Seven quantum particles joined as a network of 8 bonds: bounds from springs

Seven distinguishable particles of mass 1 move in the three-dimensional continuum at zero total momentum. They are bonded along 12, 15, 23, 34, 36, 47, 56, 67, and H = Σpᵢ²/2mᵢ + Σ_bonds v(r), with ħ = 1. Bound the ground-state energy E for v = −1/r and v = r⁴.

Bounds are rounded outwards (lower ones down, upper ones up), and the constants in their formulas in the safe direction. Percentages come from the printed numbers.

If the kinetic energy is at least Σap², with each p conjugate to its bond, then E is at least the sum of the lowest levels e(a) of ap² + v. The naive split divides each particle's 1/2m equally among its bonds. Any springs kr²/2 on the bonds give a split that wastes nothing: if their ground state has ⟨r²⟩ = (3/2)D on a bond, then a = kD²/2 and p = Σₗ⟨rₗ·r⟩pₗ/⟨r²⟩ (optimized Hall–Post). In the tables D, a and e are rounded down in turn, and sums count each bond of a row. For k = 1 the normal modes' z = ω² solve (z³ − 7z² + 14z − 7)(z³ − 9z² + 24z − 19) = 0, and are 0.753, 1.47, 2.45, 2.65, 3.80, 4.88, so Σω = ΣD ≈ 9.43.
bonds | naive a | D | a
12, 15 | 1/4 + 1/4 = 1/2 | 1.22463 | 0.74985
23, 56 | 1/4 + 1/6 = 5/12 | 1.18648 | 0.70386
34, 67 | 1/6 + 1/4 = 5/12 | 1.16278 | 0.67602
36 | 1/6 + 1/6 = 1/3 | 1.08345 | 0.58693
47 | 1/4 + 1/4 = 1/2 | 1.19923 | 0.71907

For v = −1/r, scaling gives e(a) = −0.25/a. The best springs obey k ∝ 1/D^(3/2), solved by iteration (0.06 s) and rounded.
bond | naive e | e at k = 1 | tuned k | D | a | e
12 (×2) | −0.5000 | −0.3335 | 0.67 | 1.4775 | 0.7313 | −0.3419
23 (×2) | −0.6000 | −0.3552 | 0.76 | 1.3576 | 0.7003 | −0.3570
34 (×2) | −0.6000 | −0.3699 | 0.84 | 1.2694 | 0.6767 | −0.3695
36 | −0.7500 | −0.4260 | 1 | 1.1321 | 0.6408 | −0.3902
47 | −0.5000 | −0.3477 | 0.77 | 1.3460 | 0.6975 | −0.3585
Summing over bonds gives E ≥ −4.6500 (naive), −2.8909 (k = 1) and −2.8855 (tuned k). Parabolas α + 0.042 kr²/2 that touch v lie above it, so envelope theory gives Σα + (3/2)Σω ≤ −3.8473 + 12.5172 × √0.042, and E ≤ −1.2820. A Gaussian with variances sD has ⟨H⟩ ≤ 3.1293/s − 5.5362/√s, so E ≤ −2.4485 at s = 1.28. Write it as exp(−ρ²/4s). Any function of this hyperradius ρ sees at most −0.69540∇² − 22.493/ρ in 18 dimensions, the operator that reproduces those terms, so E ≤ −2.5174.
Thus −2.8855 ≤ E ≤ −2.5174. Relative to the best upper bound, the three splits fall short by 85%, 15% and 15%, and the envelope misses by 49%. Tuning the springs closes 1% of the gap left at k = 1.

For v = r⁴, scaling gives e(a) ≥ 3.79967 a^(2/3). The best springs obey k ∝ D, solved by iteration (0.07 s) and rounded.
bond | naive e | e at k = 1 | tuned k | D | a | e
12 (×2) | 2.393 | 3.1361 | 1 | 1.22737 | 0.75321 | 3.1455
23 (×2) | 2.119 | 3.0065 | 0.98 | 1.20024 | 0.70588 | 3.0123
34 (×2) | 2.119 | 2.9267 | 0.96 | 1.18653 | 0.67576 | 2.9259
36 | 1.826 | 2.6636 | 0.91 | 1.12031 | 0.57106 | 2.6153
47 | 2.393 | 3.0497 | 0.99 | 1.21131 | 0.72629 | 3.0701
Summing over bonds gives E ≥ 17.481 (naive), 23.8519 (k = 1) and 23.8528 (tuned k). Parabolas α + 3.79 kr²/2 that touch v lie below it, so envelope theory gives Σα + (3/2)Σω ≥ −6.798 + 13.956 × √3.79, and E ≥ 20.371. A Gaussian with variances sD has ⟨H⟩ ≤ 3.4891/s + 171.49 s², so E ≤ 24.155 at s = 0.217. Functions of its hyperradius see at most −0.77536∇² + 0.47637 ρ⁴ in 18 dimensions, so E ≤ 24.075.
Thus 23.8528 ≤ E ≤ 24.075. Relative to the best upper bound, the three splits fall short by 27%, 0.93% and 0.92%, and the envelope misses by 15%. Tuning the springs closes under 1% of the gap left at k = 1.